A spin-2 Bose gas with collision energies 1, 0, 8: bounds for all particle numbers

N bosons of spin f = 2 share one spatial mode, so each has 5 states. With n_F the number of pairs of total spin F = 0, 2, 4,
H = n₀ + 8 n₄.
Bound the ground-state energy E_N for every N, and the energy per pair e = lim 2E_N/N².

After allowing for any numerical error, bounds are rounded outwards (lower ones down, upper ones up).

The energy per pair is linear in the fractions x_F of pairs with each F, and any condensate bounds it from above. In one Zeeman state the x_F are squared Clebsch–Gordan coefficients, and the energies are about 8 for |2⟩, 4.571 for |1⟩ and 4.314 for |0⟩. The lowest has x = (1/5, 2/7, 18/35). Among all superpositions of two Zeeman states, the following have the two lowest interior minima. The state √p |2⟩ + √(1 − p) |−1⟩ has 8 p² + (32/7) (1 − p)² + (16/7) p(1 − p), which is 24/7 ≤ 3.429 at p = 1/3. The state √p |2⟩ + √(1 − p) |0⟩ has 8 p² + (151/35) (1 − p)² + (48/7) p(1 − p), which is 5576/1337 ≤ 4.171 at p = 31/191. A search over all 5 amplitudes finds nothing below the best of these, so e ≤ 3.429, with x ≈ (0, 0.571, 0.429).

For k = 1, …, 4, the rank-k multipole's square, N + 2 Σ R_k(F) n_F with the 6j symbol R_k(F) = 5{2 2 F; 2 2 k}, isn't negative. So G_k = Σ R_k(F) x_F ≥ −1/(N − 1), which tends to 0. Minimizing over the x_F under such conditions bounds e from below. Start from e ≥ 0 at x₂ = 1, and each time impose the violated one that gains most.
1. G₁ = (−6 x₀ − 3 x₂ + 4 x₄)/6 is −0.5 there. Imposing G₁ ≥ 0 gives e ≥ 3.428, at x₂ = 4/7 and x₄ = 3/7. In its place, G₂ (which was −0.21) would give 0.176.
All 4 now hold. As Σ x_F = 1,
x₀ + 8 x₄ = 24/7 + (48/7) G₁ + (31/7) x₀,
so for every N, (24/7) N(N − 1) − (48/7) N ≤ 2E_N ≤ (24/7) N(N − 1).

The two sides meet: e = 24/7, against a mean of 73/15 over all pair states. So the condensate √(1/3) |2⟩ + √(2/3) |−1⟩ is a global minimum, and any other also has G₁ = x₀ = 0. Unrounded, the best condensate has G₁ = 0, G₂ = 0, G₃ ≈ 0.36, G₄ ≈ 0.17.

At finite N, the bounds on E_N are:
N | ≥ (same certificate) | ≥ (linear program at this N) | ≤ (diagonalization) | ≤ (condensate)
9 | 92.5 | 92.5 | 92.6 | 123.5
12 | 185.1 | 185.1 | 185.2 | 226.3
16 | 356.5 | 356.5 | 360.1 | 411.5
24 | 864.0 | 864.0 | 864.1 | 946.3
40 | 2537.1 | 2537.1 | 2540.6 | 2674.3